Density-matrix bounds for ClOO⁺ as the O1–O2 bond stretches, (6e, 6o)

The model geometry is Cs, with these bond lengths in Å: O1–O2 1.15; Cl–O2 1.78. Angle: Cl–O2–O1 120°. From there O1–O2 is set to r = 1, 1.15, 1.4, 1.7, 2, 2.3 and 2.9 Å, the pieces moving rigidly. At each point H is the Coulomb Hamiltonian of 6 electrons in the 6 natural orbitals of a ¹A′ CASSCF/cc-pVDZ solution, with 13 inner orbitals (11 a′, 2 a″) kept full. This finite model is defined by its integrals in double precision, and its lower bounds say nothing about the continuum.

Orbitals at 1.15 Å (Cs labels; main atomic weights):
1 (a′): σ(O1–O2); O1 2p 48%, O2 2p 47%
2 (a′): σ(Cl–O2); O2 2p 62%, Cl 3p 30%
3 (a″): π(O1–O2); O2 2p 57%, O1 2p 42%
4 (a″): π*(O1–O2); O1 2p 56%, O2 2p 39%
5 (a′): σ*(Cl–O2); Cl 3p 57%, O2 2p 19%, non-valence 11%
6 (a′): σ*(O1–O2); O1 2p 37%, O2 2p 33%

E(r) is H's lowest singlet eigenvalue, in millihartree (mEh) from −608.596 hartree. The correlation energy will mean its depth below the restricted Hartree–Fock solution of H that is reached from Φ, the closed-shell determinant of these orbitals with most weight in that state. How do the lower bounds hold up along this path, and do MP2 or coupled cluster fall below them?

Energy bounds are rounded outwards (lower ones down, upper ones up), and MP2, CCSD and CCSD(T) energies towards E. The bounds' gaps, and the percentages that follow, come from the printed numbers.

⟨H⟩ is linear in the one- and two-electron density matrices (the moments), so its minimum under conditions that every state obeys is a lower bound, here certified in interval arithmetic. The minimizing moments are called the optimum. With annihilators a, occupations n = a†a and their total N, ⟨B†B⟩ ≥ 0 for any linear combination B of monomials aa (D), a†a† (Q) or a†a (G). For aaa (T1) or a†aa (T2), the three-electron terms cancel in ⟨B†B + BB†⟩ ≥ 0. The moments are spin-invariant, and obey the sum rules ⟨X(N − 6)⟩ = ⟨XS_z⟩ = 0 for X = 1 or a†a.

Full CI gives the trial state Ψ (¹A′), which is numerically exact, so the gaps below are the lower bounds' own slack.
r | natural occupations | weight of Φ | correlation energy | E ≤
1 Å | 1.98 1.94 1.94 0.06 0.06 0.02 | 0.93 | 127 | −79.254
1.15 Å | 1.97 1.95 1.90 0.10 0.05 0.03 | 0.91 | 160 | −160.066
1.4 Å | 1.94 1.92 1.77 0.23 0.08 0.05 | 0.83 | 226 | −139.79
1.7 Å | 1.93 1.80 1.49 0.51 0.20 0.07 | 0.65 | 271 | −91.59
2 Å | 1.92 1.53 1.20 0.80 0.47 0.08 | 0.42 | 304 | −70.42
2.3 Å | 1.92 1.21 1.07 0.93 0.79 0.08 | 0.26 | 271 | −66.35
2.9 Å | 1.92 1.01 1.00 1.00 0.99 0.08 | 0.18 | 286 | −69.12

Lower bounds, with each gap as a share of the correlation energy:
r | DQ | DQG | DQG+T1 | DQG+T1+T2
1 Å | −509 (338%) | −85.36 (4.8%) | −81.192 (1.5%) | −79.581 (0.26%)
1.15 Å | −798 (399%) | −169.08 (5.6%) | −163.79 (2.3%) | −160.811 (0.47%)
1.4 Å | −1073 (413%) | −155.41 (6.9%) | −147.04 (3.2%) | −141.95 (0.96%)
1.7 Å | −1290 (442%) | −113.4 (8.0%) | −102.23 (3.9%) | −95.62 (1.5%)
2 Å | −1432 (448%) | −91.1 (6.8%) | −80.57 (3.3%) | −76.26 (1.9%)
2.3 Å | −1538 (543%) | −79.64 (4.9%) | −72.13 (2.1%) | −70.62 (1.6%)
2.9 Å | −1681 (564%) | −79.27 (3.5%) | −76.09 (2.4%) | −75.39 (2.2%)
mean seconds | 0.02 | 0.04 | 0.08 | 0.4

Next is the DQG optimum, uncertified. An eigenvalue is the least value of a condition's mean square over B with coefficients of norm 1 (– if above −10⁻⁵).
r | DQG gap | largest difference from Ψ's occupations | T1 eigenvalue | T2 eigenvalue | gap closed by T1
1 Å | 6.106 | 0.0063 | −0.0049 | −0.0080 | 68%
1.15 Å | 9.014 | 0.011 | −0.0068 | −0.010 | 59%
1.4 Å | 15.62 | 0.018 | −0.012 | −0.021 | 54%
1.7 Å | 21.81 | 0.045 | −0.030 | −0.043 | 51%
2 Å | 20.68 | 0.046 | −0.047 | −0.071 | 51%
2.3 Å | 13.29 | 0.080 | −0.051 | −0.082 | 57%
2.9 Å | 10.15 | 0.033 | −0.031 | −0.053 | 31%

At 1.15 Å, Ψ has the leading weights |222000⟩ 0.912, |220200⟩ 0.036, |202020⟩ 0.020 (digits are occupations of that point's natural orbitals, in order). The DQG optimum violates T1, for example on orbitals 2 [σ(Cl–O2)], 3 [π(O1–O2)], 4 [π*(O1–O2)] and 5 [σ*(Cl–O2)]. Take B₁ = a₄↑a₂↓a₂↑ and B₂ = a₅↑a₃↓a₂↑ (braces are anticommutators).
rounded mean of | Ψ | DQG
{B₁†, B₁} = n₂↑n₂↓n₄↑ + (1−n₂↑)(1−n₂↓)(1−n₄↑) = 1 − n₂↑ − n₂↓ − n₄↑ + n₂↑n₂↓ + n₂↑n₄↑ + n₂↓n₄↑ | 0.0653 | 0.0695
{B₂†, B₂} = n₂↑n₃↓n₅↑ + (1−n₂↑)(1−n₃↓)(1−n₅↑) | 0.0021 | 0.0001
{B₁†, B₂} = [n₂↑ + (1−n₂↑)]a†₂↓a†₄↑a₅↑a₃↓ = a†₂↓a†₄↑a₅↑a₃↓ | 0.0083 | 0.0151
In the last column the cross term's size exceeds the Cauchy–Schwarz limit √(0.0695×0.0001) = 0.0026. For B = B₁ − 3B₂, ⟨B†B + BB†⟩ = 0.0695 + 9×0.0001 − 6×0.0151 = −0.0202, against 0.0344 in Ψ. Alone, this 2×2 block gives E ≥ −168.78, closing 3.3% of the gap.

That optimum also violates T2, for example on orbitals 2 [σ(Cl–O2)], 3 [π(O1–O2)], 4 [π*(O1–O2)] and 5 [σ*(Cl–O2)]. Take B₁ = a†₅↓a₄↓a₄↑ and B₂ = a†₂↑a₄↑a₃↑.
rounded mean of | Ψ | DQG
{B₁†, B₁} = n₄↑n₄↓(1−n₅↓) + (1−n₄↑)(1−n₄↓)n₅↓ = n₅↓ + n₄↑n₄↓ − n₄↑n₅↓ − n₄↓n₅↓ | 0.0594 | 0.0611
{B₂†, B₂} = (1−n₂↑)n₃↑n₄↑ + n₂↑(1−n₃↑)(1−n₄↑) | 0.0021 | 0.0004
{B₁†, B₂} = −[n₄↑ + (1−n₄↑)]a†₂↑a†₄↓a₅↓a₃↑ = −a†₂↑a†₄↓a₅↓a₃↑ | −0.0083 | −0.0151
In the last column the cross term's size exceeds the Cauchy–Schwarz limit √(0.0611×0.0004) = 0.0049. For B = B₁ + 3B₂, ⟨B†B + BB†⟩ = 0.0611 + 9×0.0004 − 6×0.0151 = −0.0259, against 0.0285 in Ψ. Alone, this 2×2 block gives E ≥ −168.89, closing 2.1% of the gap.

At 1.7 Å, where the DQG gap is largest in mEh, Ψ has the leading weights |222000⟩ 0.650, |220200⟩ 0.190, |211110⟩ 0.048. The DQG optimum violates T1, for example on orbitals 2 [σ(O1–O2)], 3 [π(O1–O2)], 4 [π*(O1–O2)] and 5 [σ*(O1–O2)]. Take B₁ = a₅↑a₂↓a₂↑ and B₂ = a₄↓a₃↑a₂↑.
rounded mean of | Ψ | DQG
{B₁†, B₁} = n₂↑n₂↓n₅↑ + (1−n₂↑)(1−n₂↓)(1−n₅↑) = 1 − n₂↑ − n₂↓ − n₅↑ + n₂↑n₂↓ + n₂↑n₅↑ + n₂↓n₅↑ | 0.002 | 0.000
{B₂†, B₂} = n₂↑n₃↑n₄↓ + (1−n₂↑)(1−n₃↑)(1−n₄↓) | 0.002 | −0.002
{B₁†, B₂} = [n₂↑ + (1−n₂↑)]a†₂↓a†₅↑a₄↓a₃↑ = a†₂↓a†₅↑a₄↓a₃↑ | 0.000 | −0.011
The last column's −0.002 for B₂ is already impossible, and the cross term makes it worse. For B = B₁ + B₂, ⟨B†B + BB†⟩ = 0.000 − 0.002 − 2×0.011 = −0.024, against 0.004 in Ψ. Alone, this 2×2 block gives E ≥ −112.6, closing 3.7% of the gap.

That optimum also violates T2, for example on orbitals 2 [σ(O1–O2)], 3 [π(O1–O2)], 4 [π*(O1–O2)] and 5 [σ*(O1–O2)]. Take B₁ = a†₅↓a₄↑a₃↑ and B₂ = a†₃↓a₃↑a₂↑.
rounded mean of | Ψ | DQG
{B₁†, B₁} = n₃↑n₄↑(1−n₅↓) + (1−n₃↑)(1−n₄↑)n₅↓ = n₅↓ + n₃↑n₄↑ − n₃↑n₅↓ − n₄↑n₅↓ | 0.003 | 0.001
{B₂†, B₂} = n₂↑n₃↑(1−n₃↓) + (1−n₂↑)(1−n₃↑)n₃↓ | 0.004 | −0.001
{B₁†, B₂} = −[n₃↑ + (1−n₃↑)]a†₃↓a†₄↑a₅↓a₂↑ = −a†₃↓a†₄↑a₅↓a₂↑ | 0.000 | 0.011
The last column's −0.001 for B₂ is already impossible, and the cross term makes it worse. For B = B₁ − B₂, ⟨B†B + BB†⟩ = 0.001 − 0.001 − 2×0.011 = −0.022, against 0.007 in Ψ. Alone, this 2×2 block gives E ≥ −112.8, closing 2.8% of the gap.

At 2.9 Å, Ψ has the leading weights |211110⟩ 0.238, |222000⟩ 0.183, |220200⟩ 0.181. The DQG optimum violates T1, for example on orbitals 2 [π(O1–O2)], 4 [mixed] and 5 [π*(O1–O2)]. Take B₁ = a₅↑a₄↓a₄↑ and B₂ = a₅↑a₂↓a₂↑.
rounded mean of | Ψ | DQG
{B₁†, B₁} = n₄↑n₄↓n₅↑ + (1−n₄↑)(1−n₄↓)(1−n₅↑) = 1 − n₄↑ − n₄↓ − n₅↑ + n₄↑n₄↓ + n₄↑n₅↑ + n₄↓n₅↑ | 0.373 | 0.304
{B₂†, B₂} = n₂↑n₂↓n₅↑ + (1−n₂↑)(1−n₂↓)(1−n₅↑) | 0.000 | 0.000
{B₁†, B₂} = [n₅↑ + (1−n₅↑)]a†₄↑a†₄↓a₂↓a₂↑ = a†₄↑a†₄↓a₂↓a₂↑ | 0.000 | −0.087
In the last column B₂ has a mean square of about zero, which by Cauchy–Schwarz leaves no room for such a cross term. For B = B₁ + 3B₂, ⟨B†B + BB†⟩ = 0.304 + 9×0.000 − 6×0.087 = −0.218, against 0.373 in Ψ. Alone, this 2×2 block gains next to nothing.

MP2, CCSD (iterated from the CISD amplitudes) and CCSD(T) are floating-point values for the same H, on the restricted Hartree–Fock solution that Φ relaxes to. A value below a lower bound is marked with the first rung that shows it. A – means that the method was not run, the reference being too poor, or did not converge. Unmarked values lie above E.
r | HOMO–LUMO gap (hartree) | MP2 | CCSD | CCSD(T)
1 Å | 0.89 | −59.6 | −78.57 | −78.69
1.15 Å | 0.84 | −144.9 | −158.11 | −158.51
1.4 Å | 0.58 | −126.0 | −131.7 | −136.2
1.7 Å | 0.55 | 106.1 | −74.5 | −239.0 < DQG
2 Å | 0.38 | 198.0 | – | –
2.3 Å | 0.46 | 176.3 | – | –
2.9 Å | 0.37 | 191.2 | – | –
CCSD(T) is below this H's exact energy at 1.7 Å, by at least −95.62 − (−239.0) = 143.38 mEh (53% of the correlation energy).

One point's lower bound and another's upper bound enclose E(2.9 Å) − E(1.15 Å), which the trial energies put at 90.946.
conditions | at least | at most | width over that
DQG | −79.27 − (−160.066) = 80.796 | −69.12 − (−169.08) = 99.96 | 21%
DQG+T1 | −76.09 − (−160.066) = 83.976 | −69.12 − (−163.79) = 94.67 | 12%
DQG+T1+T2 | −75.39 − (−160.066) = 84.676 | −69.12 − (−160.811) = 91.691 | 7.7%
DQG proves that 1.15 Å is the lowest of these points in this orbital space, whereas DQ cannot rule out 1 Å, 1.4 Å, 1.7 Å, 2 Å, 2.3 Å or 2.9 Å.